Ground-space overlaps and the gap of a 4-state chain with a matrix-product ground state

On an infinite chain with the states |0⟩, |1⟩, |2⟩, |3⟩, Ω has amplitudes ⋯A(s₁)A(s₂)⋯, where
A(0) = [[1,0], [0,−2]]
A(1) = [[2,0], [0,1]]
A(2) = [[0,2], [−1,0]]
A(3) = [[0,2], [1,0]]
In H = Σhᵢ, each h projects 2 adjacent sites on the kernel of their density matrix in Ω. Bound the bulk gap Δ.

All bounds are rounded outwards (lower ones down, upper ones up). Percentages come from the printed bounds.

The entries of A(s₁)A(s₂) give the 2-site states that occur in Ω:
(1,1): |00⟩ + 2|01⟩ + 2|10⟩ + 4|11⟩ − 2|22⟩ + 2|23⟩ − 2|32⟩ + 2|33⟩
(1,2): 2|02⟩ + 2|03⟩ + 4|12⟩ + 4|13⟩ − 4|20⟩ + 2|21⟩ − 4|30⟩ + 2|31⟩
(2,1): 2|02⟩ − 2|03⟩ − |12⟩ + |13⟩ − |20⟩ − 2|21⟩ + |30⟩ + 2|31⟩
(2,2): 4|00⟩ − 2|01⟩ − 2|10⟩ + |11⟩ − 2|22⟩ − 2|23⟩ + 2|32⟩ + 2|33⟩
They span 4 of 16 dimensions. Products of length 1 span all 2×2 matrices and 2 sites have exactly 4 zero-energy states. So on any longer stretch those differ only by their end indices, and Ω is the infinite chain's only one.

Lower bounds. Let εₘ be the least nonzero level of m consecutive terms with open ends. Terms more than 1 apart commute, so their products are ≥ 0, and ‖h‖ ≤ 1. Squaring the block and adding its translates, as Knabe did, then gives Δ ≥ (mεₘ − 1)/(m − 1). A semidefinite program also finds a γ for which H² − γH splits into positive m-term pieces and positive distant products, so Δ ≥ γ.
m | largest matrix | εₘ ≥ | Knabe | unknowns in the program | γ | seconds
2 | 32 | 73/82 | 32/41 | 42 | 0.780487 | 0.03
3 | 128 | 0.8447 | 0.767 | – | not run | 0.03
4 | 512 | 0.8224 | 0.7632 | – | not run | 0.3

The transfer map E(X) = ΣA(s)XA(s)ᵀ is [[5,8], [2,5]] on X₁₁,X₂₂ and 0 on X₁₂ (likewise transposed). From x²(x − 1)(x − 9) = 0 its top eigenvalue is λ = 9, with left eigenvector L = diag(1, 2) and right R = diag(2, 1). The next in modulus is 1, so the correlation length is 0.455.

Inner products of n-site ground states are entries of Eⁿ, here block by block:
E²: [[41,80], [20,41]]; 0
E³: [[365,728], [182,365]]; 0
E⁴: [[3281,6560], [1640,3281]]; 0
E⁵: [[29525,59048], [14762,29525]]; 0
They fix δ = ‖G_XY G_YZ − G_XYZ‖, where G projects on the zero-energy states of adjacent stretches X, Y, Z. Following Fannes, Nachtergaele and Werner, cover the chain by blocks XY of m terms, s = |X| = |Z| sites apart. Each is at least εₘ(1 − G), and those projectors add up to an operator with gap at least 1 − 2δ. Averaging over the s placements gives Δ ≥ (s/m)εₘ(1 − 2δ):
2+1+2 sites: δ ≤ 0.112, Δ ≥ (2/2)·73/82·0.776 ≥ 0.690
2+2+2 sites: δ ≤ 0.0124, Δ ≥ (2/3)·0.8447·0.9752 ≥ 0.549
3+2+3 sites: δ ≤ 0.0124, Δ ≥ (3/4)·0.8224·0.9752 ≥ 0.601
Nachtergaele's martingale method instead sorts an excitation by the leftmost site Z at which it leaves the ground space. If YZ has n sites and m terms, X is infinite and δ√n < 1, then Δ ≥ εₘ(1 − δ√n)²/m:
∞+2+1 sites: δ ≤ 0.0123, δ√3 ≤ 0.022, Δ ≥ 73/82·0.978²/2 ≥ 0.425
∞+3+1 sites: δ ≤ 0.00137, δ√4 ≤ 0.003, Δ ≥ 0.8447·0.997²/3 ≥ 0.279
∞+4+1 sites: δ ≤ 0.000152, δ√5 ≤ 0.001, Δ ≥ 0.8224·0.999²/4 ≥ 0.205

One site has density matrix [[5,0,0,0], [0,5,0,0], [0,0,4,0], [0,0,0,4]]/18. A single mode Σₓe^(ikx)(Oₓ − ⟨O⟩)Ω is orthogonal to Ω, so Δ is at most its energy f/S, where f and S are the Fourier sums over all x of ⟨O₀†HOₓ⟩ and of the connected Cₓ = ⟨O₀†Oₓ⟩. Leaving out each O that repeats a bound:
O | ⟨O⟩ | C₀, C₁, C₂ | f | k | S | Δ ≤
|0⟩⟨0| | 5/18 | 65/324, 1/36, 1/324 | 634/1845 + 0.0424 cos k | 0 | 341/1296 | 1.47
|0⟩⟨1| | 0 | 5/18, 4/81, 4/729 | 841/1845 + (16/205) cos k | 0 | 7/18 | 394/287
|0⟩⟨2| | 0 | 2/9, −4/81, 0 | 118/369 − (8/81) cos k | π | 26/81 | 695/533
|2⟩⟨0| | 0 | 5/18, −4/81, 0 | 635/1476 − (8/81) cos k | π | 61/162 | 1.41
|2⟩⟨2| | 2/9 | 14/81, 0, 0 | 127/369 − (5/3321) cos k | 0 | 14/81 | 569/287
|2⟩⟨3| | 0 | 2/9, −4/81, −4/729 | 127/369 − (5/41) cos k | 2π/3 | 226/819 | 1.47
Optimizing a plane wave of one tensor that replaces the A's on 1, 2, 3, 4 sites (12, 48, 192, 768 parameters, 4 s) gives Δ ≤ 0.780488, 0.780488, 0.780488, 0.780488 at k = 0.

So 32/41 ≤ Δ ≤ 0.780488, a width of under 0.001% of the upper bound. Overlapping blocks reach 88% of the upper bound, and the martingale method 54%.